From DQ towards DQG, one inequality at a time: HOS⁺ with S–O at 3.1 Å, (6e, 6o)

The model geometry is Cs, with these bond lengths in Å: S–O 1.54; O–H 0.99. Angle: H–O–S 116°. From there S–O is set to 3.1 Å, the pieces moving rigidly. H is the Coulomb Hamiltonian of 6 electrons in the 6 natural orbitals of a ¹A′ CASSCF/def2-SVP solution, with 9 inner orbitals (7 a′, 2 a″) kept full. This finite model is defined by its integrals in double precision, and its lower bounds say nothing about the continuum.

Orbitals (Cs labels; main atomic weights):
1 (a′): σ(O–H); O 2p 65%, H 1s 29%
2 (a′): σ(S–O); S 3p 53%, O 2p 47%
3 (a′): S 3p
4 (a″): S 3pπ
5 (a′): σ*(S–O); O 2p 52%, S 3p 48%
6 (a′): σ*(O–H); H 1s 61%, O 2p 22%

The determinant Φ with occupations |222000⟩ lies at −472.0582 hartree. E is H's lowest singlet eigenvalue, in millihartree (mEh) from there, and −E will be called the correlation energy. Starting from the DQ lower bound, how much does each short violated inequality of type G buy?

Energy bounds are rounded outwards (lower ones down, upper ones up). The gaps and percentages that follow come from the printed numbers.

⟨H⟩ is linear in the one- and two-electron density matrices (the moments), so its minimum under conditions that every state obeys is a lower bound, here certified in interval arithmetic. The minimizing moments are called the optimum. With annihilators a, occupations n = a†a and their total N, ⟨B†B⟩ ≥ 0 for any linear combination B of monomials aa (D), a†a† (Q) or a†a (G). The moments are spin-invariant, and obey the sum rules ⟨X(N − 6)⟩ = ⟨XS_z⟩ = 0 for X = 1 or a†a.

Full CI (100 ¹A′ functions) gives a state Ψ with the leading weights |222000⟩ 0.305, |220200⟩ 0.303, |202020⟩ 0.184, |200220⟩ 0.182, |201210⟩ 0.0044, |022002⟩ 0.0033 and occupations 1.976, 1.243, 1.005, 0.996, 0.757, 0.024. With such a weight, Φ may lie well above the Hartree–Fock determinant, which would make relative gaps look smaller. Another singlet has practically the same energy, so an optimum may resemble a mixture of states more than Ψ. Ψ proves E ≤ −241.37 and is numerically exact, so a lower bound's gap to that is its own slack. DQ gives E ≥ −1662.3, a gap of 589% of the correlation energy, and DQG gives E ≥ −245.13 (1.6%, in 0.09 s). Each step below finds a few monomials that expose a violation in the last optimum, imposes the condition on all their combinations (a small block of its matrix), and minimizes again. Progress is given as a share of the way from DQ to DQG. Moments are uncertified, and those of the DQ optimum include the occupations 1.000, 1.000, 1.000, 1.000, 1.000, 1.000.

Step 1. The optimum violates G on orbitals 3 [S 3p], 5 [σ*(S–O)] and 6 [σ*(O–H)]. Take B₁ = a†₃↑a₅↓ and B₂ = a†₃↑a₆↓.
rounded mean of | Ψ | DQ
B₁†B₁ = (1−n₃↑)n₅↓ = n₅↓ − n₃↑n₅↓ | 0.186 | 0.121
B₂†B₂ = (1−n₃↑)n₆↓ = n₆↓ − n₃↑n₆↓ | 0.006 | −0.151
B₁†B₂ = (1 − n₃↑)a†₅↓a₆↓ | 0.000 | 0.497
The last column's −0.151 for B₂ is already impossible, and the cross term makes it worse. For B = B₁ − B₂, ⟨B†B⟩ = 0.121 − 0.151 − 2×0.497 = −1.024, against 0.192 in Ψ. Then E ≥ −1661.7, up by 0.6, and 0.04% of the way.

Step 2. The optimum violates G on orbitals 2 [σ(S–O)], 4 [S 3pπ] and 5 [σ*(S–O)]. Take B₁ = a†₄↑a₂↓ and B₂ = a†₄↑a₅↓.
rounded mean of | Ψ | after step 1
B₁†B₁ = n₂↓(1−n₄↑) = n₂↓ − n₂↓n₄↑ | 0.313 | 0.011
B₂†B₂ = (1−n₄↑)n₅↓ = n₅↓ − n₄↑n₅↓ | 0.192 | −0.026
B₁†B₂ = (1 − n₄↑)a†₂↓a₅↓ | 0.001 | −0.507
The last column's −0.026 for B₂ is already impossible, and the cross term makes it worse. For B = B₁ + B₂, ⟨B†B⟩ = 0.011 − 0.026 − 2×0.507 = −1.029, against 0.507 in Ψ. Then E ≥ −1661.5, up by 0.2, and 0.1% of the way.

Step 3. The optimum violates G on orbitals 1 [σ(O–H)], 4 [S 3pπ] and 6 [σ*(O–H)]. Take B₁ = a†₆↑a₄↓ and B₂ = a†₁↑a₄↓.
rounded mean of | Ψ | after step 2
B₁†B₁ = n₄↓(1−n₆↑) = n₄↓ − n₄↓n₆↑ | 0.492 | 0.086
B₂†B₂ = (1−n₁↑)n₄↓ = n₄↓ − n₁↑n₄↓ | 0.006 | −0.079
B₁†B₂ = −n₄↓a†₁↑a₆↑ | 0.000 | −0.486
The last column's −0.079 for B₂ is already impossible, and the cross term makes it worse. For B = B₁ + B₂, ⟨B†B⟩ = 0.086 − 0.079 − 2×0.486 = −0.965, against 0.498 in Ψ. Then E ≥ −1656.9, up by 4.6, and 0.4% of the way.

Step 4. The optimum violates G on orbitals 2 [σ(S–O)], 3 [S 3p] and 5 [σ*(S–O)]. Take B₁ = a†₂↑a₃↓ and B₂ = a†₅↑a₃↓.
rounded mean of | Ψ | after step 3
B₁†B₁ = (1−n₂↑)n₃↓ = n₃↓ − n₂↑n₃↓ | 0.189 | 0.069
B₂†B₂ = n₃↓(1−n₅↑) = n₃↓ − n₃↓n₅↑ | 0.310 | 0.055
B₁†B₂ = −n₃↓a†₅↑a₂↑ | 0.002 | −0.436
In the last column the cross term's size exceeds the Cauchy–Schwarz limit √(0.069×0.055) = 0.062. For B = B₁ + B₂, ⟨B†B⟩ = 0.069 + 0.055 − 2×0.436 = −0.748, against 0.503 in Ψ. Then E ≥ −1655.7, up by 1.2, and 0.5% of the way.

Step 5. The optimum violates G on orbitals 1 [σ(O–H)], 3 [S 3p] and 6 [σ*(O–H)]. Take B₁ = a†₆↑a₃↓ and B₂ = a†₁↑a₃↓.
rounded mean of | Ψ | after step 4
B₁†B₁ = n₃↓(1−n₆↑) = n₃↓ − n₃↓n₆↑ | 0.496 | 0.120
B₂†B₂ = (1−n₁↑)n₃↓ = n₃↓ − n₁↑n₃↓ | 0.006 | −0.091
B₁†B₂ = −n₃↓a†₁↑a₆↑ | 0.000 | −0.323
The last column's −0.091 for B₂ is already impossible, and the cross term makes it worse. For B = B₁ + B₂, ⟨B†B⟩ = 0.120 − 0.091 − 2×0.323 = −0.617, against 0.502 in Ψ. Then E ≥ −1653.5, up by 2.2, and 0.6% of the way.

Step 6. The optimum violates G on orbitals 1 [σ(O–H)], 2 [σ(S–O)] and 5 [σ*(S–O)]. Take B₁ = a†₁↑a₅↑ and B₂ = a†₁↑a₂↑.
rounded mean of | Ψ | after step 5
B₁†B₁ = (1−n₁↑)n₅↑ = n₅↑ − n₁↑n₅↑ | 0.005 | 0.154
B₂†B₂ = (1−n₁↑)n₂↑ = n₂↑ − n₁↑n₂↑ | 0.008 | 0.086
B₁†B₂ = (1 − n₁↑)a†₅↑a₂↑ | 0.000 | 0.378
In the last column the cross term's size exceeds the Cauchy–Schwarz limit √(0.154×0.086) = 0.115. For B = B₁ − B₂, ⟨B†B⟩ = 0.154 + 0.086 − 2×0.378 = −0.516, against 0.013 in Ψ. Then E ≥ −1653.3, up by 0.2, and 0.6% of the way.

Step 7. The optimum violates G on orbitals 4 [S 3pπ], 5 [σ*(S–O)] and 6 [σ*(O–H)]. Take B₁ = a†₄↑a₅↓ and B₂ = a†₄↑a₆↓.
rounded mean of | Ψ | after step 6
B₁†B₁ = (1−n₄↑)n₅↓ = n₅↓ − n₄↑n₅↓ | 0.192 | 0.243
B₂†B₂ = (1−n₄↑)n₆↓ = n₆↓ − n₄↑n₆↓ | 0.006 | 0.005
B₁†B₂ = (1 − n₄↑)a†₅↓a₆↓ | 0.000 | −0.298
In the last column the cross term's size exceeds the Cauchy–Schwarz limit √(0.243×0.005) = 0.035. For B = B₁ + B₂, ⟨B†B⟩ = 0.243 + 0.005 − 2×0.298 = −0.348, against 0.198 in Ψ. Then E ≥ −1652.5, up by 0.8, and 0.7% of the way.

Step 8. The optimum violates G on orbitals 1 [σ(O–H)], 2 [σ(S–O)] and 4 [S 3pπ]. Take B₁ = a†₂↑a₄↓ and B₂ = a†₁↑a₄↓.
rounded mean of | Ψ | after step 7
B₁†B₁ = (1−n₂↑)n₄↓ = n₄↓ − n₂↑n₄↓ | 0.190 | 0.251
B₂†B₂ = (1−n₁↑)n₄↓ = n₄↓ − n₁↑n₄↓ | 0.006 | 0.001
B₁†B₂ = −n₄↓a†₁↑a₂↑ | 0.000 | −0.302
In the last column the cross term's size exceeds the Cauchy–Schwarz limit √(0.251×0.001) = 0.016. For B = B₁ + B₂, ⟨B†B⟩ = 0.251 + 0.001 − 2×0.302 = −0.352, against 0.196 in Ψ. Then E ≥ −1652.2, up by 0.3, and 0.7% of the way.

Step 9. The optimum violates G on orbitals 1 [σ(O–H)], 2 [σ(S–O)], 3 [S 3p], 5 [σ*(S–O)] and 6 [σ*(O–H)]. Take B₁ = a†₆↑a₂↑, B₂ = a†₆↑a₅↑ and B₃ = a†₁↑a₃↑.
rounded mean of | Ψ | after step 8
B₁†B₁ = n₂↑(1−n₆↑) = n₂↑ − n₂↑n₆↑ | 0.614 | 0.317
B₂†B₂ = n₅↑(1−n₆↑) = n₅↑ − n₅↑n₆↑ | 0.374 | 0.280
B₃†B₃ = (1−n₁↑)n₃↑ = n₃↑ − n₁↑n₃↑ | 0.006 | 0.222
B₁†B₂ = (1 − n₆↑)a†₂↑a₅↑ | 0.000 | 0.197
B₁†B₃ = a†₂↑a₆↑a†₁↑a₃↑ = a†₁↑a†₂↑a₆↑a₃↑ | 0.000 | −0.330
B₂†B₃ = a†₅↑a₆↑a†₁↑a₃↑ = a†₁↑a†₅↑a₆↑a₃↑ | 0.001 | 0.301
For B = B₁ − B₂ + B₃, the last column gives ⟨B†B⟩ = 0.317 + 0.280 + 0.222 − 2×0.197 − 2×0.330 − 2×0.301 = −0.837, against 0.992 in Ψ. Then E ≥ −1651.8, up by 0.4, and 0.7% of the way.

Step 10. The optimum violates G on orbitals 1 [σ(O–H)], 4 [S 3pπ] and 6 [σ*(O–H)]. Take B₁ = a†₁↑a₄↑ and B₂ = a†₆↑a₄↑.
rounded mean of | Ψ | after step 9
B₁†B₁ = (1−n₁↑)n₄↑ = n₄↑ − n₁↑n₄↑ | 0.006 | 0.052
B₂†B₂ = n₄↑(1−n₆↑) = n₄↑ − n₄↑n₆↑ | 0.492 | −0.019
B₁†B₂ = −n₄↑a†₆↑a₁↑ | 0.000 | −0.482
The last column's −0.019 for B₂ is already impossible, and the cross term makes it worse. For B = B₁ + B₂, ⟨B†B⟩ = 0.052 − 0.019 − 2×0.482 = −0.931, against 0.498 in Ψ. Then E ≥ −1650.9, up by 0.9, and 0.8% of the way.

Some later steps, taken in the same way:
step | type | the block's lowest eigenvalue | E ≥ | of the way | gap over −E
15 | G | −0.18 | −1508.6 | 11% | 525%
20 | G | −0.18 | −1369.5 | 21% | 467%
30 | G | −0.11 | −1203.3 | 32% | 399%
40 | G | −0.053 | −1175.1 | 34% | 387%

At step 10, withdrawing the block of step 1, 2, 3, 4, 5, 6, 7, 8, 9 or 10 would cost 0.2, 7.2, 5.6, 4.7, 3.1, under 0.1, 0.5, 0.3, 1.3 or 0.9 mEh. After step 40, the whole matrix still has an eigenvalue of −1.6 in G.